Closed-walk bounds for the Γ-matrix Kitaev model on a bond-depleted triangular lattice, K = (1, 1, 1, 1)

Spins 3/2, each with five anticommuting Hermitian matrices Γ that square to 1, sit on an infinite triangular lattice with 2/9 of its bonds removed. Its 2D cell has three sites (A1, A2, B), and A1(1,0) is A1 shifted by (1,0) cells. Each cell's seven bonds form four symmetry classes:
class 1, K₁ = 1: A1–A1(1,0), A2–A2(1,0) (making chains)
class 2, K₂ = 1: B–B(1,0) (making chains)
class 3, K₃ = 1: A1–A2, A1–A2(−1,0) (making chains)
class 4, K₄ = 1: A1–B, A2–B(0,1) (making three-site paths)
A site uses a different Γ for each of its bonds in H = Σ K ΓᵢΓⱼ. Bound the ground-state energy per site, e, without assuming a flux sector.

Bounds are rounded outwards (lower ones down, upper ones up), and any percentage after “over” down. Gaps come from the printed bounds.

Kitaev's mapping turns H into free Majorana fermions with conserved bond signs uᵢⱼ = −uⱼᵢ = ±1. For the best signs, e = −⟨|ε|⟩/2, averaged over the eigenvalues ε of Mᵢⱼ = iKuᵢⱼ. Row sums show |ε| ≤ 5. The moments μₙ = ⟨εⁿ⟩ count closed walks, and odd loops cancel against their reverses. Let w₁, w₂, w₃, w₄, w₅, w₆, w₇ be the mean product of iu around these loops, from −1 (π flux) to 1:
w₁: A1–A2–A2(1,0)–A1(1,0), two squares a cell
w₂: A1–B–B(1,0)–A1(1,0), two squares a cell
w₃: A1–A1(1,0)–A1(2,0)–A2(1,0)–A2–A2(−1,0), two hexagons a cell
w₄: A1–B–B(1,0)–B(2,0)–A1(2,0)–A1(1,0), two hexagons a cell
w₅: A1–B–B(1,0)–A1(1,0)–A2–A2(−1,0), two hexagons a cell
w₆: A1–A2–A2(1,0)–A1(1,0)–B(1,0)–B, two hexagons a cell
w₇: A1–B–A2(0,−1)–A2(1,−1)–B(1,0)–A1(1,0), one hexagon a cell
With ΣK² = 5 at A1 and 4 at B,
  μ₂ = 14/3
  μ₄ = 118/3 + (16/3)w₁ + (16/3)w₂
  μ₆ = 1184/3 + 120w₁ + 112w₂ + 8w₃ + 8w₄ + 8w₅ + 8w₆ + 4w₇
  μ₈ = 12958/3 + (6208/3)w₁ + 1856w₂ + (736/3)w₃ + (704/3)w₄ + (704/3)w₅ + (704/3)w₆ + (368/3)w₇ + 352v
where −1 ≤ v ≤ 1 averages the 52 further loops a cell that 8 steps can trace.

Cauchy–Schwarz gives e ≥ −√μ₂/2 ≥ −1.0802. An even polynomial that touches t = |ε| from above at 3/2 and 3 uses more:
  8019 + 6075t² − 432t⁴ + 16t⁶ − 13122t = (2t − 3)²(t − 3)²(99 + 36t + 4t²) ≥ 0.
Averaging gives 13122⟨|ε|⟩ ≤ 77075/3 − 384w₁ − 512w₂ + 128w₃ + 128w₄ + 128w₅ + 128w₆ + 64w₇, which is at most 81491/3, at w₁ = −1, w₂ = −1, w₃ = 1, w₄ = 1, w₅ = 1, w₆ = 1 and w₇ = 1. So e ≥ −81491/78732 > −1.0351.

For a trial sector, take u = 1 along each bond as listed, but −1 on A2–A2(1,0), B–B(1,0), A1–A2(−1,0) and A1(0,1)–A1(1,1), repeated by (1,0) and (1,−2). Then w₁ = −1, w₂ = −1, w₃ = 1, w₄ = 1, w₅ = 1, w₆ = 1 and w₇ = 1, and this sector has μ₄ = 86/3 and μ₆ = 596/3. Hölder's inequality gives e ≤ −√(μ₂³/μ₄)/2 ≤ −0.9414, and polynomials under |ε| of degree 8 and 60 give −1.0052 and −1.0265. An uncertified band sum is −1.0265.

Any even polynomial above |ε| on [0, 5] bounds e from below once every loop is given its worst flux. A linear program picks one of each degree, and Sturm's theorem checks it. The last two columns describe the uncertified optimum, and like the gap they use the loop relations.
degree | loop types | e ≥ | with loop relations | relative gap to −1.0265 | touches at t | w₁, w₂, w₃, w₄
2 | 0 | −1.0802 | −1.0802 | 5.2% | 2.2 | –
4 | 2 | −1.0642 | −1.0642 | 3.7% | 2.1, 5.0 | −1, −1
6 | 7 | −1.0329 | −1.0329 | 0.62% | 1.4, 2.7 | −1, −1, 1, 1
8 | 34 | −1.0329 | −1.0318 | 0.52% | 1.4, 2.7, 5.0 | −1, −1, 1, 1
10 | 189 | −1.0329 | −1.0284 | 0.19% | 1.2, 2.4, 3.0 | −0.99, −0.99, 1, 1
The 8422 loop relations at degree 10 are among the linear inequalities that follow when two loops' signs fix that of a third.

The best lower bound is the table's entry for degree 10 with loop relations, from a separate polynomial that isn't printed. So −1.0284 ≤ e ≤ −1.0265. At degree 10 with the loop relations, w₁ ≥ −0.91 would force e ≥ −1.0261, so over 95% of those squares have π flux; and w₂ ≥ −0.93 would force e ≥ −1.0263, so over 96% of those squares have π flux; and w₃ ≤ 0.88 would force e ≥ −1.0262, so over 94% of those hexagons have zero flux. Only w₁, w₂ and w₃ were tested in this way.